LiHe₃⁸⁺ as a centred triangle: a lower bound from the local energy, built term by term

An electron moves around these fixed nuclei, with positions (x, y, z) in bohr:
  1: charge 3 at (0, 0, 0)
  2: charge 2 at (0.6, 0, 0)
  3: charge 2 at (−0.3, 0.52, 0)
  4: charge 2 at (−0.3, −0.52, 0)
E is the ground-state energy. In atomic units, without the constant repulsion between the nuclei, H = −∇²/2 + V, where V is the sum over the nuclei of −(charge)/(distance from the nucleus). Write Δ for ∇².
A variational calculation with many Gaussians gives E ≈ −14.19 (computed). The task is to prove a lower bound without a basis set.

Terms that are alike share a coefficient, and are written as sums:
  Σ is over all the nuclei
  Σ_A is over nucleus 1
  Σ_B is over nuclei 2, 3 and 4
  Σ_K is over the pairs (1, 2), (1, 3) and (1, 4), 0.60 apart
Inside a sum, a is the electron's distance from the first nucleus and b from the second. So |∇a| = 1 and Δa = 2/a, and c = ∇a·∇b is the cosine of the angle between the directions to the two nuclei. Also r² = x² + y² + z².

The local energy of φ = exp(−S) is
  W = Hφ/φ = V + ΔS/2 − |∇S|²/2.
For any state ψ, integration by parts gives ⟨ψ|H − W|ψ⟩ = ∫|∇ψ − ψ∇φ/φ|²/2 ≥ 0, so E ≥ inf W (Barta's inequality). Here S must be finite inside the region. It may have cusps, but no kink across a surface, which would add a delta function to W. W is concave in the coefficients of S, so optimizing them is a convex problem with one constraint for each configuration, and only a few constraints are active. Adding a multiple of f to S changes W at the rate Δf/2 − ∇S·∇f. It can raise the best bound by at most its coefficient times the sum of these rates, weighted by the active constraints' Lagrange multipliers. Limits are for ε → 0⁺. Where W diverges, the constraint is that its leading coefficient is not negative, and the rates are those of that coefficient. The rates use the printed coefficients. Multipliers and optimized values are only computed. The multipliers add up to 1, apart from those where W diverges, and negligible ones are left out. “Proved” means that W ≥ the bound was verified for all configurations by interval arithmetic on boxes, with 1/r as a coordinate far away, and with each pole bounded through its coefficient. Proved bounds are rounded down, and the gaps and their percentages come from the bounds and E as printed.

Start with S = α Σ_A(a) + β Σ_B(a), a product of orbitals on all the nuclei. W's poles at the nuclei must not be negative, so α ≥ 3 and β ≥ 2. But far away all the ∇a are parallel, so |∇S|² tends to at least 81, and the best bound is only −81/2. S needs each cusp only near its own nucleus.

Each new term comes from a scan of simple ones, with additive constants sized from the variational calculation. Every candidate in turn is added, with all the coefficients roughly optimized, and one is picked by how close its bound comes to the computed E, with a penalty for a long formula. The other candidates shown are sampled afterwards, favouring those that gain, but leaving out any that beat it or nearly tie. Pairs of the candidates shown are tried too, though some may be skipped. A pair is kept only if it looks clearly better than those tried that include the term picked and have no tiny coefficient. The search also tries dropping a term that it added earlier, or changing any additive constant in it. These tries are reported only when they are adopted.

Round 1. About 120 candidates are tried for a term γf, including these:
  f = ln(10 Σ_A(exp(−1.5a)) + Σ_B(exp(−1.5a))).
  f = Σ_K((a − b)²/(a + b)²), Δf = Σ_K(4(a − b)/(a(a + b)²) − 4(a − b)/(b(a + b)²) + 4(1 − c)/(a + b)² − 4(a − b)²/(a(a + b)³) − 4(a − b)²/(b(a + b)³) + 12(1 + c)(a − b)²/(a + b)⁴).
  f = Σ_A(ln(1 + a)), Δf = Σ_A(2/(a(1 + a)) − 1/(1 + a)²).
  f = ln(5 Σ_A(exp(−2.5a)) + Σ_B(exp(−2.5a))).
With all the coefficients optimized again:
  f | best γ | bound
  ln(10 Σ_A(exp(−1.5a)) + Σ_B(exp(−1.5a))) | −7.0 | −14.66
  Σ_K((a − b)²/(a + b)²) | −0.27 | −18.47
  Σ_A(ln(1 + a)) | 11 | −17.03
  ln(5 Σ_A(exp(−2.5a)) + Σ_B(exp(−2.5a))) | −1.5 | −14.36
Keep ln(5 Σ_A(exp(−2.5a)) + Σ_B(exp(−2.5a))), so that S = α Σ_A(a) + β Σ_B(a) + γ ln(5 Σ_A(exp(−2.5a)) + Σ_B(exp(−2.5a))).
With γ = −1.514, β = 0.38 and α = −0.337, E ≥ −14.367 is proved, which leaves a gap of 0.18 to the computed E.
At the optimum, the active constraints are:
  (1) (0.002, 0, 0.278), 0.28 from nucleus 1: multiplier 0.89
  (2) (0.67, 0, 0.12), 0.14 from nucleus 2: multiplier 0.11
  (3) (ε, 0, 0), on nucleus 1: εW → α − 2.2γ − 3 (to three digits), multiplier 0.18

Round 2. About 100 candidates are tried for a term δf, including these:
  f = z²/√(0.05 + r²), Δf = −7z²/((0.05 + r²)√(0.05 + r²)) + 3r²z²/((0.05 + r²)²√(0.05 + r²)) + 2/√(0.05 + r²).
  f = ln(0.03 Σ_A(exp(−4a)) + Σ_B(exp(−4a))).
  f = 1/Σ(a), for which, with m for the sum, ∇m = Σ((1)∇a), Δm = Σ(2/a) and Δf = 2|∇m|²/m³ − Δm/m².
  f = ln(Σ(exp(−6a))), for which, with m for the sum, ∇m = Σ((−6 exp(−6a))∇a), Δm = Σ((36 − 12/a) exp(−6a)) and Δf = Δm/m − |∇m|²/m².
  f = Σ_K(a/(1 + b)), Δf = Σ_K(2/(a(1 + b)) − 2a/(b(1 + b)²) − 2c/(1 + b)² + 2a/(1 + b)³).
  f = Σ_A(a²/(1 + a)), Δf = Σ_A(6/(1 + a) − 6a/(1 + a)² + 2a²/(1 + a)³).
With all the coefficients optimized again:
  f | rates at (1), (2), (3) | weighted sum | best δ | bound
  z²/√(0.05 + r²) | −5.4, 0.72, 0 | −4.7 | −0.011 | −14.326
  ln(0.03 Σ_A(exp(−4a)) + Σ_B(exp(−4a))) | 6.3, −13, −0.40 | 4.1 | 0.0048 | −14.354
  1/Σ(a) | 0.41, 0.80, −0.31 | 0.40 | 0.42 | −14.241
  ln(Σ(exp(−6a))) | 4.1, −20, −5.5 | 0.46 | no gain (meaning under about 1% of what is left to gain)
  Σ_K(a/(1 + b)) | −0.14, −5.7, 1.9 | −0.41 | −0.29 | −14.278
  Σ_A(a²/(1 + a)) | 0.51, −1.3, 0 | 0.31 | 0.089 | −14.349
Keep 1/Σ(a), so that S = α Σ_A(a) + β Σ_B(a) + γ ln(5 Σ_A(exp(−2.5a)) + Σ_B(exp(−2.5a))) + δ/Σ(a).
With δ = 0.42, γ = −1.6, β = 0.426 and α = −0.394, E ≥ −14.245 is proved, which leaves a gap of 0.055.
At the optimum, the active constraints are:
  (1) (0.13, 0.22, 0), 0.26 from nucleus 1: multiplier 0.39
  (2) (0, 0, 0.18), 0.18 from nucleus 1: multiplier 0.21
  (3) (0.87, 0, 0), 0.27 from nucleus 2: multiplier 0.2
  (4) (0.3, 0, 0.21), 0.37 from nuclei 1 and 2: multiplier 0.2

Round 3. About 90 candidates are tried for a term ηf, including these:
  f = Σ_A(1/(0.5 + a²)), Δf = Σ_A(8a²/(0.5 + a²)³ − 6/(0.5 + a²)²).
  f = ln(1.5 Σ_A(exp(−4a)) + Σ_B(exp(−4a))).
  f = Σ_K(a/(0.3 + b)), Δf = Σ_K(2/(a(0.3 + b)) − 2a/(b(0.3 + b)²) − 2c/(0.3 + b)² + 2a/(0.3 + b)³).
  f = ln(Σ(1/(0.2 + a)⁴)), for which, with m for the sum, ∇m = Σ((−4/(0.2 + a)⁵)∇a), Δm = Σ(20/(0.2 + a)⁶ − 8/(a(0.2 + a)⁵)) and Δf = Δm/m − |∇m|²/m².
With all the coefficients optimized again:
  f | rates at (1), (2), (3), (4) | weighted sum | best η | bound
  Σ_A(1/(0.5 + a²)) | −3.0, −5.5, 4.8, 0.16 | −1.3 | −0.0043 | −14.239
  ln(1.5 Σ_A(exp(−4a)) + Σ_B(exp(−4a))) | −0.14, −4.7, 5.4, 1.9 | 0.42 | 0.0047 | −14.240
  Σ_K(a/(0.3 + b)) | 2.1, 6.5, −4.3, −1.7 | 0.98 | 0.022 | −14.223
  ln(Σ(1/(0.2 + a)⁴)) | 11, −2.9, 18, 13 | 9.9 | 0.0011 | −14.236
Keep Σ_K(a/(0.3 + b)), so that S = α Σ_A(a) + β Σ_B(a) + γ ln(5 Σ_A(exp(−2.5a)) + Σ_B(exp(−2.5a))) + δ/Σ(a) + η Σ_K(a/(0.3 + b)).
With η = 0.022, δ = 0.52, γ = −1.61, β = 0.447 and α = −0.46, E ≥ −14.225 is proved, which leaves a gap of 0.035.
At the optimum, the active constraints are:
  (1) (0.13, 0.21, 0), 0.25 from nucleus 1: multiplier 0.5
  (2) (0.63, 0, 0.32), 0.32 from nucleus 2: multiplier 0.38
  (3) (0, 0, 0.15), 0.15 from nucleus 1: multiplier 0.12
  (4) (0.6 + ε, 0, 0), on nucleus 2: εW → β − 1.1γ − 0.139δ − 6.67η − 2 (to three digits), multiplier 0.12

Round 4. About 80 candidates are tried for a term ζf, including these:
  f = Σ_B(1/(0.05 + a²)), Δf = Σ_B(8a²/(0.05 + a²)³ − 6/(0.05 + a²)²).
  f = 1/Σ(1/(0.2 + a)), for which, with m for the sum, ∇m = Σ((−1/(0.2 + a)²)∇a), Δm = Σ(2/(0.2 + a)³ − 2/(a(0.2 + a)²)) and Δf = 2|∇m|²/m³ − Δm/m².
  f = Σ_B(ln(0.05 + a²)), Δf = Σ_B(6/(0.05 + a²) − 4a²/(0.05 + a²)²).
  f = Σ_K(ln(0.05 + ab)), Δf = Σ_K(2a/(b(0.05 + ab)) + 2b/(a(0.05 + ab)) + 2c/(0.05 + ab) − a²/(0.05 + ab)² − b²/(0.05 + ab)² − 2abc/(0.05 + ab)²).
  f = Σ_A(ln(0.2 + a²)), Δf = Σ_A(6/(0.2 + a²) − 4a²/(0.2 + a²)²).
With all the coefficients optimized again:
  f | rates at (1), (2), (3), (4) | weighted sum | best ζ | bound
  Σ_B(1/(0.05 + a²)) | 11, 81, 24, 0 | 39 | 0.00032 | −14.217
  1/Σ(1/(0.2 + a)) | −0.015, −0.43, 0.37, 0.40 | −0.079 | −0.026 | −14.222
  Σ_B(ln(0.05 + a²)) | 4.84, −11.5, 1.76, 0 | −1.7 | −0.0050 | −14.219
  Σ_K(ln(0.05 + ab)) | −2.5, −19, 19, 12 | −4.8 | −0.00011 | −14.223
  Σ_A(ln(0.2 + a²)) | 3.9, −5.5, 8.2, 0 | 0.84 | 0.0025 | −14.222
Keep Σ_B(1/(0.05 + a²)), so that S = α Σ_A(a) + β Σ_B(a) + γ ln(5 Σ_A(exp(−2.5a)) + Σ_B(exp(−2.5a))) + δ/Σ(a) + η Σ_K(a/(0.3 + b)) + ζ Σ_B(1/(0.05 + a²)).
With ζ = 0.0003, η = 0.025, δ = 0.52, γ = −1.62, β = 0.453 and α = −0.494, E ≥ −14.218 is proved, which leaves a gap of 0.028.
At the optimum, the active constraints are:
  (1) (0.45, 0, 0.38), 0.41 from nucleus 2: multiplier 0.56
  (2) (0, 0, 0.14), 0.14 from nucleus 1: multiplier 0.23
  (3) (0.36, 0, 0), 0.24 from nucleus 2: multiplier 0.21
  (4) (ε, 0, 0), on nucleus 1: εW → α − 2.2γ − 0.308δ + 3.33η − 3 (to three digits), multiplier 0.078
  (5) (0.6 + ε, 0, 0), on nucleus 2: εW → β − 1.1γ − 0.139δ − 6.67η − 2 (to three digits), multiplier 0.065

Round 5. About 80 candidates are tried for a term κf, including these:
  f = ln(0.7 Σ_A(exp(−3a)) + Σ_B(exp(−3a))).
  f = ln(0.5 Σ_A(exp(−6a)) + Σ_B(exp(−6a))).
  f = ln(2 Σ_A(exp(−6a)) + Σ_B(exp(−6a))).
  f = Σ_K(ln(0.5 + (a − b)²)), Δf = Σ_K(4(a − b)/(a(0.5 + (a − b)²)) − 4(a − b)/(b(0.5 + (a − b)²)) + 4(1 − c)/(0.5 + (a − b)²) + 8(a − b)²(c − 1)/(0.5 + (a − b)²)²).
  f = Σ_K(a/(0.1 + b)), Δf = Σ_K(2/(a(0.1 + b)) − 2a/(b(0.1 + b)²) − 2c/(0.1 + b)² + 2a/(0.1 + b)³).
  f = Σ_A(1/(0.05 + a²)), Δf = Σ_A(8a²/(0.05 + a²)³ − 6/(0.05 + a²)²).
  f = Σ_A(1/(0.5 + a²)).
With all the coefficients optimized again:
  f | rates at (1), (2), (3), (4), (5) | weighted sum | best κ | bound
  ln(0.7 Σ_A(exp(−3a)) + Σ_B(exp(−3a))) | 3.7, −4.3, −6.2, −1.8, −2.5 | −0.52 | −0.0090 | −14.213
  ln(0.5 Σ_A(exp(−6a)) + Σ_B(exp(−6a))) | 4.4, −12, −17, −5.2, −5.9 | −4.7 | −0.0014 | −14.212
  ln(2 Σ_A(exp(−6a)) + Σ_B(exp(−6a))) | 9.9, −20, −2.4, −5.8, −5.7 | −0.38 | no gain
  Σ_K(ln(0.5 + (a − b)²)) | 1.5, −9.5, 2.2, −4.2, −1.4 | −1.3 | −0.0034 | −14.214
  Σ_K(a/(0.1 + b)) | −3.8, 15, 0.96, 4.3, −60 | −2.0 | −0.0022 | −14.215
  Σ_A(1/(0.05 + a²)) | 31, −200, 44, 0, 0 | −19 | no gain
  Σ_A(1/(0.5 + a²)) | 4.1, −7.2, −1.6, 0, 0 | 0.30 | no gain
Keep ln(0.5 Σ_A(exp(−6a)) + Σ_B(exp(−6a))), so that S = α Σ_A(a) + β Σ_B(a) + γ ln(5 Σ_A(exp(−2.5a)) + Σ_B(exp(−2.5a))) + δ/Σ(a) + η Σ_K(a/(0.3 + b)) + ζ Σ_B(1/(0.05 + a²)) + κ ln(0.5 Σ_A(exp(−6a)) + Σ_B(exp(−6a))).
With κ = −0.0014, ζ = 0.0004, η = 0.02, δ = 0.49, γ = −1.595, β = 0.4506 and α = −0.439, E ≥ −14.215 is proved, which leaves a gap of 0.025.
At the optimum, the active constraints are:
  (1) (0.134, 0.222, 0.001), 0.26 from nucleus 1: multiplier 0.47
  (2) (0.45, 0, 0.42), 0.45 from nucleus 2: multiplier 0.4
  (3) (0.35, 0, 0), 0.25 from nucleus 2: multiplier 0.1
  (4) (0.69, 0, 0), 0.090 from nucleus 2: multiplier 0.03
  (5) (ε, 0, 0), on nucleus 1: εW → α − 2.2γ − 0.308δ + 3.33η − 5.16κ − 3 (to three digits), multiplier 0.53

Round 6. About 50 candidates are tried for a term νf, including these:
  f = Σ_K(1/(0.05 + ab)), Δf = Σ_K(−2a/(b(0.05 + ab)²) − 2b/(a(0.05 + ab)²) − 2c/(0.05 + ab)² + 2a²/(0.05 + ab)³ + 2b²/(0.05 + ab)³ + 4abc/(0.05 + ab)³).
  f = ln(Σ(1/(0.2 + a)⁴)).
  f = (x³ − 3xy²)/(0.05 + r²)³, Δf = −54x³/(0.05 + r²)⁴ + 162xy²/(0.05 + r²)⁴ + 48r²x³/(0.05 + r²)⁵ − 144r²xy²/(0.05 + r²)⁵.
  f = Σ_K(ln(0.5 + (a − b)²)).
  f = Σ_K(ln(0.05 + ab)).
With all the coefficients optimized again:
  f | rates at (1), (2), (3), (4), (5) | weighted sum | best ν | bound
  Σ_K(1/(0.05 + ab)) | 95, 57, −23, 38, −720 | −320 | −0.0000015 | −14.2114
  ln(Σ(1/(0.2 + a)⁴)) | 12, 12, −1.2, −65, −20 | −2.2 | no gain
  (x³ − 3xy²)/(0.05 + r²)³ | 1200, 5.3, −420, 13, 0 | 520 | 0.0000049 | −14.2105
  Σ_K(ln(0.5 + (a − b)²)) | 4.6, 1.7, 2.7, −13, −4.2 | 0.50 | 0.011 | −14.2099
  Σ_K(ln(0.05 + ab)) | −3.9, −19, 5.3, 6.7, 36 | 10 | 0.000036 | −14.2114
Keep Σ_K(ln(0.5 + (a − b)²)), so that S = α Σ_A(a) + β Σ_B(a) + γ ln(5 Σ_A(exp(−2.5a)) + Σ_B(exp(−2.5a))) + δ/Σ(a) + η Σ_K(a/(0.3 + b)) + ζ Σ_B(1/(0.05 + a²)) + κ ln(0.5 Σ_A(exp(−6a)) + Σ_B(exp(−6a))) + ν Σ_K(ln(0.5 + (a − b)²)).
With ν = 0.01, κ = −0.005, ζ = 0.00047, η = 0.02, δ = 0.5, γ = −1.607, β = 0.4348 and α = −0.437, E ≥ −14.211 is proved, which leaves a gap of 0.021.
At the optimum, the active constraints are:
  (1) (0.14, 0.23, 0), 0.27 from nucleus 1: multiplier 0.34
  (2) (0.61, 0, 0.4), 0.40 from nucleus 2: multiplier 0.31
  (3) (0, 0, 0.17), 0.17 from nucleus 1: multiplier 0.25
  (4) (0.46, 0, 0), 0.14 from nucleus 2: multiplier 0.05
  (5) (0.17, 0.29, 0.44), 0.55 from nucleus 1: multiplier 0.03
  (6) (0.69, 0, 0), 0.090 from nucleus 2: multiplier 0.02

Round 7. About 45 candidates are tried for a term τf, including these:
  f = Σ_K(b/(1 + a)), Δf = Σ_K(2/(b(1 + a)) − 2b/(a(1 + a)²) − 2c/(1 + a)² + 2b/(1 + a)³).
  f = Σ_B(1/(0.2 + a²)), Δf = Σ_B(8a²/(0.2 + a²)³ − 6/(0.2 + a²)²).
  f = ln(0.03 Σ_A(exp(−6a)) + Σ_B(exp(−6a))).
  f = ln(0.1 Σ_A(exp(−6a)) + Σ_B(exp(−6a))).
With all the coefficients optimized again:
  f | rates at (1), (2), (3), (4), (5), (6) | weighted sum | best τ | bound
  Σ_K(b/(1 + a)) | 1.44, −1.12, −1.15, 5.43, −0.600, 2.23 | 0.15 | 0.011 | −14.2085
  Σ_B(1/(0.2 + a²)) | −2.0, 17, 6.6, −59, 17, −38 | 3.0 | 0.0024 | −14.2053
  ln(0.03 Σ_A(exp(−6a)) + Σ_B(exp(−6a))) | 7.1, 4.7, 9.8, −49, 16, −39 | 3.6 | 0.0012 | −14.2068
  ln(0.1 Σ_A(exp(−6a)) + Σ_B(exp(−6a))) | 7.5, 4.9, 5.2, −48, 16, −39 | 2.7 | 0.0017 | −14.2068
Keep Σ_B(1/(0.2 + a²)), so that S = α Σ_A(a) + β Σ_B(a) + γ ln(5 Σ_A(exp(−2.5a)) + Σ_B(exp(−2.5a))) + δ/Σ(a) + η Σ_K(a/(0.3 + b)) + ζ Σ_B(1/(0.05 + a²)) + κ ln(0.5 Σ_A(exp(−6a)) + Σ_B(exp(−6a))) + ν Σ_K(ln(0.5 + (a − b)²)) + τ Σ_B(1/(0.2 + a²)).
With τ = 0.0024, ν = 0.015, κ = −0.007, ζ = 0.0003, η = 0.028, δ = 0.503, γ = −1.63, β = 0.439 and α = −0.505, E ≥ −14.2061 is proved, which leaves a gap of 0.016.

In all, S = −0.505 Σ_A(a) + 0.439 Σ_B(a) − 1.63 ln(5 Σ_A(exp(−2.5a)) + Σ_B(exp(−2.5a))) + 0.503/Σ(a) + 0.028 Σ_K(a/(0.3 + b)) + 0.0003 Σ_B(1/(0.05 + a²)) − 0.007 ln(0.5 Σ_A(exp(−6a)) + Σ_B(exp(−6a))) + 0.015 Σ_K(ln(0.5 + (a − b)²)) + 0.0024 Σ_B(1/(0.2 + a²))
gives E ≥ −14.2061. The gap is 0.11% of the binding energy, −E.